The vertical singlet–triplet gap of 1-methylimidazole, by partitioning

1-Methylimidazole, C₄H₆N₂, has the SMILES Cn1ccnc1, whose order numbers its heavy atoms. Its heavy atoms are held planar, with these (x, y, z) in Å and their images under x → −x: C1 (0, 0.21, 1.68), N2 (0, 0.10, 0.23), C3 (0, −1.06, −0.52), C4 (0, −0.66, −1.83), N5 (0, 0.72, −1.92), C6 (0, 1.14, −0.67), H on C1 (−0.89, 0.74, 2.03), H on C1 (0, −0.79, 2.11). The other hydrogens lie on the outer bisectors, with C–H = 1.09 Å. π means odd in x. Ĥ is the Coulomb Hamiltonian of 8 π electrons (36 more are frozen) in 7 orbitals: π₁² π₂² π₃² π₄² of Hartree–Fock (RHF) in cc-pVDZ, and the 3 virtual π combinations closest to the STO-3G space. Its rounded integrals define a finite-basis problem, not the continuum one. Energies are in mEh, with totals counted from E(RHF) = −263.864 Eh. The Fock levels are π₁ −644 (33% on C1), π₂ −545 (20% on H), π₃ −376 (40% on N5), π₄ −311 (36% on C3), π₅ 276 (39% on C6), π₆ 348 (42% on C4) and π₇ 622 (50% on H). Percentages are uncertified weights of orbitals on atoms (all H together) and, below, of vectors in excitations i → a of the RHF determinant (only the largest are listed). The active orbitals are then relaxed to minimize the mean energy of the two states below (CASSCF), and keep their names.

Bound G = E(triplet) − E(singlet) between the lowest states of each spin in these orbitals (labels in Cs), from growing sets of perturbatively selected configurations. Bounds are rounded outwards. Widths are taken from the printed bounds; other table entries, intermediate steps and diagnostics use unrounded values.

As an exception, the bounds on G come from the printed bounds on the two energies. The Ritz bound U is rounded up.

Each set starts from the heaviest configuration in its spin's lowest state, as found by an untimed diagonalization. The kept configurations give a Ritz bound U, with residual r. Replacing Ĥ's block among the others by anything smaller gives a lower bound, as a small Schur complement. Two choices are a flat floor q, and a scaled diagonal U + κ(D − U), with D each configuration's mean energy. The best q and κ are found from that whole block, and proved by Cholesky factorizations. For small r, the scaled bound is usually about U − e₂/κ, where e₂ = Σr²/(D − U) is the second-order correction.

The singlet (490 ¹A′ states) starts from RHF's occupations. Its largest second-order terms are 9.06 (π₃ π₄ → π₅ π₆), 7.98 (π₄² → π₅²) and 7.61 (π₄² → π₆²). With a residual norm of 236.07 and q = 204, the flat bound is 103.12 − √(100.88² + 236.07²) ≈ −153.7.
kept | ms | U | ‖r‖ | q | flat bound | e₂ | κ | scaled bound | state that limits κ
1 | 95 | 2.3 | 236 | 204 | −153.7 | 58.4 | 0.36 | −115.3 | 22% π₃ → π₅
5 | 88 | −18.9 | 204 | 248 | −130.9 | 36.0 | 0.48 | −86.2 | 42% π₃ → π₅
15 | 89 | −41.5 | 154 | 261 | −114.5 | 16.2 | 0.55 | −71.2 | 22% π₃ → π₅
45 | 90 | −56.8 | 71.4 | 283 | −74.2 | 2.78 | 0.62 | −61.6 | 19% π₂ π₄ → π₅ π₇
105 | 110 | −59.2 | 40.7 | 396 | −63.4 | 0.735 | 0.66 | −60.4 | 6.5% π₂ π₄² → π₅ π₆ π₇
220 | 180 | −59.91 | 15.0 | 740 | −60.21 | 0.0950 | 0.71 | −60.06 | 12% π₁ π₂² → π₅ π₆ π₇
With 105 kept, the scaled bound is 0.39 under the uncertified −60.014, and the flat one 3.4. Plain U − e₂ is no bound: with 1 kept it gives −56.1, above that −60.014.

The triplet (588 ³A′ states) starts from π₄ → π₅. Left outside is a state that is 48% π₃ → π₅, too low for a useful κ. With a residual norm of 207.37 and q = 162, the flat bound is 174.94 − √(12.94² + 207.37²) ≈ −32.9.
kept | ms | U | ‖r‖ | q | flat bound | e₂ | κ | scaled bound | state that limits κ
1 | 77 | 187.9 | 207 | 162 | −32.9 | – | – | – | 48% π₃ → π₅
5 | 150 | 158.3 | 201 | 344 | 29.6 | 41.2 | 0.42 | 78.5 | 40% π₂ → π₅
16 | 140 | 134.5 | 160 | 366 | 49.0 | 20.7 | 0.50 | 93.4 | 42% π₂ → π₅
51 | 140 | 115.8 | 93.4 | 423 | 86.4 | 5.38 | 0.57 | 105.9 | 23% π₂ → π₇
121 | 150 | 111.5 | 58.1 | 600 | 103.7 | 1.71 | 0.61 | 108.5 | 28% π₂ → π₇
267 | 310 | 110.04 | 30.9 | 937 | 108.81 | 0.434 | 0.69 | 109.38 | 23% π₁ π₃ → π₆ π₇
With 121 kept, the scaled bound is 1.1 under the uncertified 109.569, and the flat one 5.9. Plain U − e₂ is no bound: with 5 kept it gives 117.1, above that 109.569. Ignoring the signs outside the kept 121, as Gershgorin's discs do, would cut κ from 0.61 to −0.14.

Row by row, with the better lower bound, G lies in [−35.2, 303.2], [97.4, 244.5], [134.9, 205.7], [162.7, 177.4], [167.7, 171.9] and [169.29, 170.10]. The last is [4.606, 4.629] eV, with a width of 0.48% of the uncertified |G| = 169.6 mEh. In this space the singlet is lower, as row 2 is the first to show.

Varying C1–N2 (moving its two sides rigidly), with new orbitals and about 45% kept:
C1–N2 | singlet | energy | triplet | energy | G
1.30 Å | ¹A′, 92% RHF's occupations | [−40.45, −40.23] | ³A′, 78% π₄ → π₅ | [125.42, 126.18] | [165.65, 166.63]
1.45 Å | ¹A′, 92% RHF's occupations | [−60.06, −59.91] | ³A′, 77% π₄ → π₅ | [109.38, 110.04] | [169.29, 170.10]
1.60 Å | ¹A′, 92% RHF's occupations | [−47.042, −46.943] | ³A′, 77% π₄ → π₅ | [124.80, 125.30] | [171.743, 172.342]
1.70 Å | ¹A′, 92% RHF's occupations | [−30.069, −29.981] | ³A′, 77% π₄ → π₅ | [143.13, 143.54] | [173.111, 173.609]

So G rises at each step from 1.30 Å to 1.70 Å.